Kambe's coupling scheme for a Heisenberg magnet on a graph of five sites and seven bonds

Site i has spin sᵢ and spin vector Sᵢ (ħ = 1). Find the lowest eigenvalue E₀, and the fields h at which the magnetization jumps when −hΣᵢ Sᵢᶻ is added, for
  (a) H = 6S₁·S₂ + S₁·S₄ + S₁·S₅ + S₂·S₄ + S₂·S₅ + S₃·S₄ + S₃·S₅, with all spins 3/2
  (b) H = 6S₁·S₂ + S₁·S₄ + S₁·S₅ + S₂·S₄ + S₂·S₅ + S₃·S₄ + S₃·S₅, with spin 1 on sites 1, 2, 4 and 5; 1/2 on site 3
  (c) H = 5S₁·S₂ + 2S₁·S₄ + 2S₁·S₅ + 2S₂·S₄ + 2S₂·S₅ + 2S₃·S₄ + 2S₃·S₅, with all spins 3/2
  (d) H = −2S₁·S₂ + S₁·S₄ + S₁·S₅ + S₂·S₄ + S₂·S₅ + S₃·S₄ + S₃·S₅, with all spins 3/2

(a) Let A = S₁ + S₂, B = A + S₃, C = S₄ + S₅, S = B + C. Then
  H = 6S₁·S₂ + B·C = 3A² − (1/2)B² − (1/2)C² + (1/2)S² − 45/2.
These squares commute, a group of spin p has the square p(p + 1), and only the triangle rule ties their spins. For each spin of each group, keep the least sum of the terms within it, with the spins of its two parts that reach it:
  For A, spin 0 gives 0; 1 gives 6; 2 gives 18; 3 gives 36
  For B, spin 1/2 from (1, 3/2) gives 6 − 3/8 = 45/8; 3/2 from (0, 3/2) gives −15/8; 5/2 from (1, 3/2) gives 6 − 35/8 = 13/8; 7/2 from (2, 3/2) gives 18 − 63/8 = 81/8; 9/2 from (3, 3/2) gives 36 − 99/8 = 189/8
  For C, spin 0 gives 0; 1 gives −1; 2 gives −3; 3 gives −6
  For S, spin 1/2 from (3/2, 2) gives −15/8 − 3 + 3/8 = −9/2; 3/2 from (3/2, 3) gives −15/8 − 6 + 15/8 = −6; 5/2 from (3/2, 3) gives −15/8 − 6 + 35/8 = −7/2; 7/2 from (3/2, 3) gives −15/8 − 6 + 63/8 = 0; 9/2 from (3/2, 3) gives −15/8 − 6 + 99/8 = 9/2; 11/2 from (5/2, 3) gives 13/8 − 6 + 143/8 = 27/2; 13/2 from (7/2, 3) gives 81/8 − 6 + 195/8 = 57/2; 15/2 from (9/2, 3) gives 189/8 − 6 + 255/8 = 99/2

So E₀ = −6 − 45/2 = −57/2, at total spin 3/2. Minimizing each square separately would give −81/2, 42% too low. The slopes of the lower convex hull of the last line are the fields: the magnetization jumps to 5/2 at h = 5/2, to 7/2 at h = 7/2, to 9/2 at h = 9/2, to 11/2 at h = 9, to 13/2 at h = 15 and to 15/2 at h = 21.

(b) With the same groups,
  H = 6S₁·S₂ + B·C = 3A² − (1/2)B² − (1/2)C² + (1/2)S² − 12.
The least partial sums are
  For A, spin 0 gives 0; 1 gives 6; 2 gives 18
  For B, spin 1/2 from (0, 1/2) gives −3/8; 3/2 from (1, 1/2) gives 6 − 15/8 = 33/8; 5/2 from (2, 1/2) gives 18 − 35/8 = 109/8
  For C, spin 0 gives 0; 1 gives −1; 2 gives −3
  For S, spin 1/2 from (1/2, 1) gives −3/8 − 1 + 3/8 = −1; 3/2 from (1/2, 2) gives −3/8 − 3 + 15/8 = −3/2; 5/2 from (1/2, 2) gives −3/8 − 3 + 35/8 = 1; 7/2 from (3/2, 2) gives 33/8 − 3 + 63/8 = 9; 9/2 from (5/2, 2) gives 109/8 − 3 + 99/8 = 23

So E₀ = −3/2 − 12 = −27/2, at total spin 3/2. Minimizing each square separately would give −19, 41% too low. The magnetization jumps to 5/2 at h = 5/2, to 7/2 at h = 8 and to 9/2 at h = 14.

(c) With the same groups,
  H = 5S₁·S₂ + 2B·C = (5/2)A² − B² − C² + S² − 75/4.
The least partial sums are
  For A, spin 0 gives 0; 1 gives 5; 2 gives 15; 3 gives 30
  For B, spin 1/2 from (1, 3/2) gives 5 − 3/4 = 17/4; 3/2 from (0, 3/2) gives −15/4; 5/2 from (1, 3/2) gives 5 − 35/4 = −15/4; 7/2 from (2, 3/2) gives 15 − 63/4 = −3/4; 9/2 from (3, 3/2) gives 30 − 99/4 = 21/4
  For C, spin 0 gives 0; 1 gives −2; 2 gives −6; 3 gives −12
  For S, spin 1/2 from (5/2, 3) gives −15/4 − 12 + 3/4 = −15; 3/2 from (3/2, 3) gives −15/4 − 12 + 15/4 = −12; 5/2 from (3/2, 3) gives −15/4 − 12 + 35/4 = −7; 7/2 from (3/2, 3) gives −15/4 − 12 + 63/4 = 0; 9/2 from (3/2, 3) gives −15/4 − 12 + 99/4 = 9; 11/2 from (5/2, 3) gives −15/4 − 12 + 143/4 = 20; 13/2 from (7/2, 3) gives −3/4 − 12 + 195/4 = 36; 15/2 from (9/2, 3) gives 21/4 − 12 + 255/4 = 57

So E₀ = −15 − 75/4 = −135/4, at total spin 1/2. Minimizing each square separately would give −219/4, 62% too low. The magnetization jumps to 3/2 at h = 3, to 5/2 at h = 5, to 7/2 at h = 7, to 9/2 at h = 9, to 11/2 at h = 11, to 13/2 at h = 16 and to 15/2 at h = 21.

(d) With the same groups,
  H = −2S₁·S₂ + B·C = −A² − (1/2)B² − (1/2)C² + (1/2)S² + 15/2.
The least partial sums are
  For A, spin 0 gives 0; 1 gives −2; 2 gives −6; 3 gives −12
  For B, spin 1/2 from (2, 3/2) gives −6 − 3/8 = −51/8; 3/2 from (3, 3/2) gives −12 − 15/8 = −111/8; 5/2 from (3, 3/2) gives −12 − 35/8 = −131/8; 7/2 from (3, 3/2) gives −12 − 63/8 = −159/8; 9/2 from (3, 3/2) gives −12 − 99/8 = −195/8
  For C, spin 0 gives 0; 1 gives −1; 2 gives −3; 3 gives −6
  For S, spin 1/2 from (7/2, 3) gives −159/8 − 6 + 3/8 = −51/2; 3/2 from (9/2, 3) gives −195/8 − 6 + 15/8 = −57/2; 5/2 from (9/2, 3) gives −195/8 − 6 + 35/8 = −26; 7/2 from (9/2, 3) gives −195/8 − 6 + 63/8 = −45/2; 9/2 from (9/2, 3) gives −195/8 − 6 + 99/8 = −18; 11/2 from (9/2, 3) gives −195/8 − 6 + 143/8 = −25/2; 13/2 from (9/2, 3) gives −195/8 − 6 + 195/8 = −6; 15/2 from (9/2, 3) gives −195/8 − 6 + 255/8 = 3/2

So E₀ = −57/2 + 15/2 = −21, at total spin 3/2. Minimizing each square separately would give −45/2, 7.1% too low. The magnetization jumps to 5/2 at h = 5/2, to 7/2 at h = 7/2, to 9/2 at h = 9/2, to 11/2 at h = 11/2, to 13/2 at h = 13/2 and to 15/2 at h = 15/2.